Band bottom of a rectangular array of quantum dots with plane group pg

A particle in the infinite continuum has H = −∇²/(4π²) + V. The cell is spanned by perpendicular vectors of lengths 1 and 1.25. With centres in fractional coordinates, V = −3 in discs of radius 0.18 centred at (1/4, 0.6) and (3/4, 0.1); V = −1.5 in discs of radius 0.14 centred at (0.3, 0.2) and (0.7, 0.7); and V = 0 elsewhere. Bound its least energy E₀.

Bounds are rounded outwards (lower ones down, upper ones up), and each term in a sum's upper bound is rounded up. Percentage widths come from the printed numbers.

The discs fill f = 2×π×0.18²/1.25 ≈ 0.16286 and 2×π×0.14²/1.25 ≈ 0.09852 of the cell. So ⟨V⟩ ≈ −0.63636, its variance is σ² ≈ 1.2825, and −3 ≤ E₀ ≤ −0.636. Wave vectors are listed in the reciprocal basis, so exp(2πi G·r) is periodic for integers G = (h, j), and |G|² = h² + 0.64j². The ground state is periodic, and every wave but the constant has kinetic energy t = |G|² ≥ 0.64. Temple's bound fails, since 0.64 − 3 doesn't exceed ⟨V⟩. Capping all those t at 0.64 lowers H to 0.64 + V minus 0.64 times the projector on the constant. So E is a lower bound if 0.64 + V − E is positive, with harmonic mean at least 0.64. At E = −2.489 that mean is 1/(0.16286/0.129 + 0.09852/1.629 + 0.73862/3.129) ≈ 0.6414.

The Fourier coefficients are V(G) = Σ V f F S, where F = 2J₁(x)/x at x = 2π|G| × radius, and S is the mean of exp(−2πi G·r) over the centres. Let w sum |V(G)|² over a set of equivalent G, so that by Parseval the w total σ². Among the first shells, it vanishes for (0, 1) and (0, 3). Off the constant, H ≥ t − 3, so by the Schur complement any E below −2.36 with Σ w/(t − 3 − E) ≤ ⟨V⟩ − E is a lower bound. Try E = −2.361, with F and w calculated from unrounded values:

G | count | t | x | F | S | w | w/(t − 0.639) ≤
(1, 0) | 2 | 1 | 1.13, 0.88 | 0.848, 0.906 | 0, −0.309 | 0.003426 | 0.0095
(1, 1) | 4 | 1.64 | 1.45, 1.13 | 0.760, 0.850 | 0.588 + 0.809i, −0.905 − 0.294i | 0.3213 | 0.3210
(0, 2) | 2 | 2.56 | 1.81, 1.41 | 0.643, 0.772 | 0.309 − 0.951i, −0.809 − 0.588i | 0.2676 | 0.1394
(1, 2) | 4 | 3.56 | 2.13, 1.66 | 0.529, 0.693 | 0, 0.25 + 0.182i | 0.00401 | 0.0014
(2, 0) | 2 | 4 | 2.26, 1.76 | 0.483, 0.660 | −1, −0.809 | 0.1984 | 0.0591
(2, 1) | 4 | 4.64 | 2.44, 1.89 | 0.421, 0.614 | 0, 0.559 + 0.182i | 0.0114 | 0.0029

The remaining 0.4764, or 37% of σ², has t ≥ 6.56 and adds at most 0.0805. The total, 0.6138, is under ⟨V⟩ − E ≥ 1.7246, so E₀ ≥ −2.361, which beats −2.489.

Now keep all waves below t = Λ, and write [g] for a function's matrix in them. Schur's bound subtracts ([V²] − [V]²)/(Λ − 3 − E) from [V]. Capping the kinetic energy at Λ replaces [V] by [1/(Λ + V − E)]⁻¹ − Λ + E, since a positive g is at least [1/g]⁻¹. Either way, E is a lower bound if t plus that matrix has no eigenvalue below E.

waves | Λ | Ritz (upper) | Schur | capped | width/(⟨V⟩ − E₀) | time
1 | 0.640 | −0.63 | −2.93 | −2.49 | 290% | 5 ms
9 | 2.56 | −0.91 | −2.09 | −1.59 | 106% | 7 ms
23 | 6.56 | −1.17 | −1.42 | −1.35 | 28% | 8 ms
71 | 18.6 | −1.269 | −1.295 | −1.293 | 3.7% | 23 ms
199 | 51.6 | −1.2765 | −1.2815 | −1.2814 | 0.76% | 0.2 s
603 | 153 | −1.27806 | −1.27896 | −1.27895 | 0.14% | 4.1 s

So −1.27895 ≤ E₀ ≤ −1.27806. The table's percentages take ⟨V⟩ − E₀ as 0.6417. From 71 waves on, the width falls about as Λ^−1.6. The Ritz state has kinetic energy 0.74, and 66% and 2.2% of its weight in the two sets of discs, which fill 16% and 9.9%.

Second-order perturbation theory has Σw/t ≈ 0.0034 + 0.1959 + 0.1045 + 0.0011 + 0.0496 + 0.0025, plus at most 0.0727. Its energy, in [−1.067, −0.993], is provably too high.

At other strengths:

V scaled by | ⟨V⟩ | capped, one wave | E₀ from 199 waves
−1 | 0.636 | 0.136 | [0.3932, 0.3949]
0.25 | −0.159 | −0.356 | [−0.1880, −0.1877]
1 | −0.636 | −2.489 | [−1.2814, −1.2765]
4 | −2.545 | −11.470 | [−9.209, −9.168]